Adding strictly correlated electrons to 8 sites of a diamond lattice

A finite lattice model has any number of electrons, at most one per site. With coordinates in units of 1/√3, the sites are A (3,0,0), B (1,2,0), C (0,3,1), D (1,0,2), E (3,2,2), F (1,4,2), G (4,1,3), H (1,2,4). The softened Coulomb pair energy 120/√(r² + 1) is rounded to w = 85, 63, 56, 48, 44, 40 at squared distances r² = 1, 8/3, 11/3, 16/3, 19/3, 8. For 0 ≤ x ≤ 0.8 the mean occupations are ρ = A 0.7, B 0.2 + x, C 0.6, D 0.3, E 0.1 + x, F 0.3, G x, H 0.2. A plan is a mixture of configurations (lists of occupied sites) with these means, and V(x) is the least mean repulsion of any plan.

The pair energies are
   B  C  D  E  F  G  H
A 63 44 63 63 40 56 40
B    85 63 63 63 44 48
C       56 56 85 40 56
D          63 48 56 63
E             63 85 63
F                44 63
G                   56

Lower bounds. For a potential u on the sites, let c be the least of repulsion minus summed u over the 256 configurations. Averaging over a plan gives V(x) ≥ c + Σ u_i ρ_i(x), a line of slope u_B + u_E + u_G. Each u below is optimal at the stated x, and a configuration that attains c is in brackets.
1. At x = 0, u = (103, 126, 119, 115, 115, 111, 92, 96) has c = 140 − 318 = −178 (ACH) and Σuρ = 267.2 + 333x, so V ≥ 89.2 + 333x.
2. At x = 0.8, u = (226, 259, 241, 234, 278, 226, 229, 211) has c = 599 − 1233 = −634 (ABCEG) and Σuρ = 562.6 + 766x, so V ≥ −71.4 + 766x.
3. Lines 1 and 2 cross at x ≈ 0.37, where u = (166, 203, 185, 174, 189, 163, 155, 159) has c = 332 − 709 = −377 (ABCG) and Σuρ = 419.6 + 547x, so V ≥ 42.6 + 547x.
4. Lines 1 and 3 cross at x ≈ 0.22, where u = (159, 188, 177, 167, 167, 159, 144, 144) has c = 310 − 650 = −340 (ABFG) and Σuρ = 398.4 + 499x, so V ≥ 58.4 + 499x.
5. Lines 2 and 3 cross at x ≈ 0.52, where u = (174, 211, 193, 182, 215, 171, 173, 159) has c = 374 − 793 = −419 (ABCE) and Σuρ = 439 + 599x, so V ≥ 20 + 599x.
6. Lines 1 and 4 cross at x ≈ 0.19, where u = (111, 134, 123, 119, 119, 111, 96, 96) has c = 166 − 356 = −190 (ABF) and Σuρ = 278.4 + 349x, so V ≥ 88.4 + 349x.
7. Lines 3 and 4 cross at x ≈ 0.33, where u = (163, 196, 185, 171, 171, 163, 144, 148) has c = 332 − 688 = −356 (ABCG) and Σuρ = 411.2 + 511x, so V ≥ 55.2 + 511x.
8. Lines 3 and 5 cross at x ≈ 0.43, where u = (170, 211, 193, 178, 197, 171, 155, 159) has c = 374 − 771 = −397 (ABCE) and Σuρ = 433.2 + 563x, so V ≥ 36.2 + 563x.
9. Lines 2 and 5 cross at x ≈ 0.55, where u = (215, 252, 234, 223, 256, 212, 214, 200) has c = 374 − 957 = −583 (ABCE) and Σuρ = 537.4 + 722x, so V ≥ −45.6 + 722x.
10. Lines 1 and 6 cross at x = 0.05, where u = (107, 130, 123, 119, 119, 111, 96, 96) has c = 163 − 349 = −186 (ACD) and Σuρ = 274.8 + 345x, so V ≥ 88.8 + 345x.
11. Lines 2 and 9 cross at x ≈ 0.59, where u = (222, 259, 237, 230, 266, 218, 221, 203) has c = 374 − 984 = −610 (ABCE) and Σuρ = 551 + 746x, so V ≥ −59 + 746x.
12. Lines 9 and 11 cross at x ≈ 0.56, where u = (218, 255, 237, 226, 262, 218, 217, 203) has c = 374 − 972 = −598 (ABCE) and Σuρ = 545.8 + 734x, so V ≥ −52.2 + 734x.
13. Lines 2 and 11 cross at x = 0.62, where u = (226, 255, 237, 230, 274, 222, 229, 207) has c = 599 − 1221 = −622 (ABCEG) and Σuρ = 555.8 + 758x, so V ≥ −66.2 + 758x.

Upper bounds. At both ends, and wherever the highest line changes, a plan attains it:
x = 0: 0.4 AC + 0.2 ACH + 0.1 ADF + 0.1 BDF + 0.1 BE + 0.1 DF costs 0.4·44 + 0.2·140 + 0.1·151 + 0.1·174 + 0.1·63 + 0.1·48 = 89.2.
Lines 1 and 10, x = 0.4/12 = 1/30: 1/3 AC + 0.2 ACH + 1/6 ADF + 0.1 BDF + 0.1 BE + 1/30 BFG + 1/30 CD + 1/30 CE costs (1/3)·44 + 0.2·140 + (1/6)·151 + 0.1·174 + 0.1·63 + (1/30)·151 + (1/30)·56 + (1/30)·56 = 100.3.
Lines 10 and 6, x = 0.4/4 = 0.1: 0.2 AC + 0.2 ACH + 0.2 BDF + 0.1 ACE + 0.1 ACG + 0.1 ADF + 0.1 BE costs 0.2·44 + 0.2·140 + 0.2·174 + 0.1·163 + 0.1·140 + 0.1·151 + 0.1·63 = 123.3.
Lines 6 and 4, x = 30/150 = 0.2: 0.3 ACE + 0.3 BDF + 0.2 ACG + 0.1 ABH + 0.1 ACH costs 0.3·163 + 0.3·174 + 0.2·140 + 0.1·151 + 0.1·140 = 158.2.
Lines 4 and 7, x = 3.2/12 = 4/15: 11/30 ACE + 0.2 BDFG + 0.1 ABH + 0.1 ACH + 1/15 ABF + 1/15 ACD + 1/15 BCG + 1/30 BDF costs (11/30)·163 + 0.2·318 + 0.1·151 + 0.1·140 + (1/15)·166 + (1/15)·163 + (1/15)·169 + (1/30)·174 = 2872/15.
Lines 7 and 3, x = 12.6/36 = 0.35: 0.45 ACE + 0.3 BDFG + 0.1 ABCH + 0.1 ABH + 0.05 ABCG costs 0.45·163 + 0.3·318 + 0.1·336 + 0.1·151 + 0.05·332 = 234.05.
Lines 3 and 8, x = 6.4/16 = 0.4: 0.3 ACE + 0.2 BDFG + 0.1 ABCG + 0.1 ABCH + 0.1 ABFG + 0.1 ACEH + 0.1 BDE costs 0.3·163 + 0.2·318 + 0.1·332 + 0.1·336 + 0.1·310 + 0.1·322 + 0.1·189 = 261.4.
Lines 8 and 5, x = 16.2/36 = 0.45: 0.2 ACEH + 0.2 BDFG + 0.15 ABCG + 0.15 ACE + 0.1 ABCE + 0.1 ABFG + 0.1 BDE costs 0.2·322 + 0.2·318 + 0.15·332 + 0.15·163 + 0.1·374 + 0.1·310 + 0.1·189 = 289.55.
Lines 5 and 9, x = 65.6/123 = 8/15: 1/6 ABFG + 1/6 ACDE + 1/6 BCEG + 2/15 BDFG + 0.1 ABCE + 0.1 ABEH + 0.1 ACEH + 1/15 ABCG costs (1/6)·310 + (1/6)·345 + (1/6)·373 + (2/15)·318 + 0.1·374 + 0.1·340 + 0.1·322 + (1/15)·332 = 5092/15.
Lines 9 and 12, x = 6.6/12 = 0.55: 0.2 ABFG + 0.2 ACDE + 0.2 BCEG + 0.1 ABCE + 0.1 ABEH + 0.1 BDFG + 0.05 ABCGH + 0.05 ACEH costs 0.2·310 + 0.2·345 + 0.2·373 + 0.1·374 + 0.1·340 + 0.1·318 + 0.05·532 + 0.05·322 = 351.5.
Lines 12 and 11, x = 6.8/12 = 17/30: 7/30 ABFG + 7/30 ACDE + 7/30 BCEG + 0.1 ABCGH + 0.1 ABEH + 1/15 BDEF + 1/30 ABCE costs (7/30)·310 + (7/30)·345 + (7/30)·373 + 0.1·532 + 0.1·340 + (1/15)·363 + (1/30)·374 = 5456/15.
Lines 11 and 13, x = 7.2/12 = 0.6: 0.3 BCEG + 0.2 ACDE + 0.1 ABCGH + 0.1 ABDFG + 0.1 ABEF + 0.1 ABEH + 0.1 ABFG costs 0.3·373 + 0.2·345 + 0.1·532 + 0.1·540 + 0.1·355 + 0.1·340 + 0.1·310 = 388.6.
Lines 13 and 2, x = 5.2/8 = 0.65: 0.3 BCEG + 0.2 ABDFG + 0.1 ABCEG + 0.1 ABEF + 0.1 ABEH + 0.1 ACDE + 0.05 ABCGH + 0.05 ACEH costs 0.3·373 + 0.2·540 + 0.1·599 + 0.1·355 + 0.1·340 + 0.1·345 + 0.05·532 + 0.05·322 = 426.5.
x = 0.8: 0.4 ABCEG + 0.2 BDEFG + 0.1 ABCEH + 0.1 ABDFG + 0.1 ABEH + 0.1 BCEG costs 0.4·599 + 0.2·592 + 0.1·581 + 0.1·540 + 0.1·340 + 0.1·373 = 541.4.
Mixing neighbouring plans attains it in between, so V is exact throughout. Its greatest sag below its end-to-end chord is 54.01, and relative to that the largest gap was 61% with 2 lines, 9.9% with 3, 8.3% with 4, 4.0% with 5, 3.2% with 6 to 8, 1.2% with 9 or 10 and 0.44% with 11 or 12.

At a kink two potentials are optimal, so their difference stops a combination of counts n from fluctuating:
x | slope | in every optimal plan
1/30 | 333 → 345 | n(ABCDEG) = 2
0.1 | 345 → 349 | n(AB) = 1
0.2 | 349 → 499 | 9n(BC) + 8n(ADEFGH) = 25
4/15 | 499 → 511 | 2n(BC) + n(ADEFH) = 4
0.35 | 511 → 547 | 18n(E) + 11n(GH) + 7n(B) + 3n(AD) = 21, and also n(BE) = 1
0.4 | 547 → 563 | 2n(BCEF) + n(AD) = 5
0.45 | 563 → 599 | 9n(EG) + 2n(AD) = 11
8/15 | 599 → 722 | n(ABCDEFGH) = 4
0.55 | 722 → 734 | 2n(EF) + n(ABCDGH) = 5
17/30 | 734 → 746 | n(ABDEG) = 3
0.6 | 746 → 758 | 2n(EG) + n(AFH) − n(B) = 3, and also n(AEG) = 2
0.65 | 758 → 766 | n(BCDEFH) = 3
For any bias b between 349 and 499, V(x) − bx is least at x = 0.2. Of the slope's overall rise of 433, the kinks where the total number is sharp carry 150 at x = 0.2 (three electrons) and 123 at x = 8/15 (four electrons).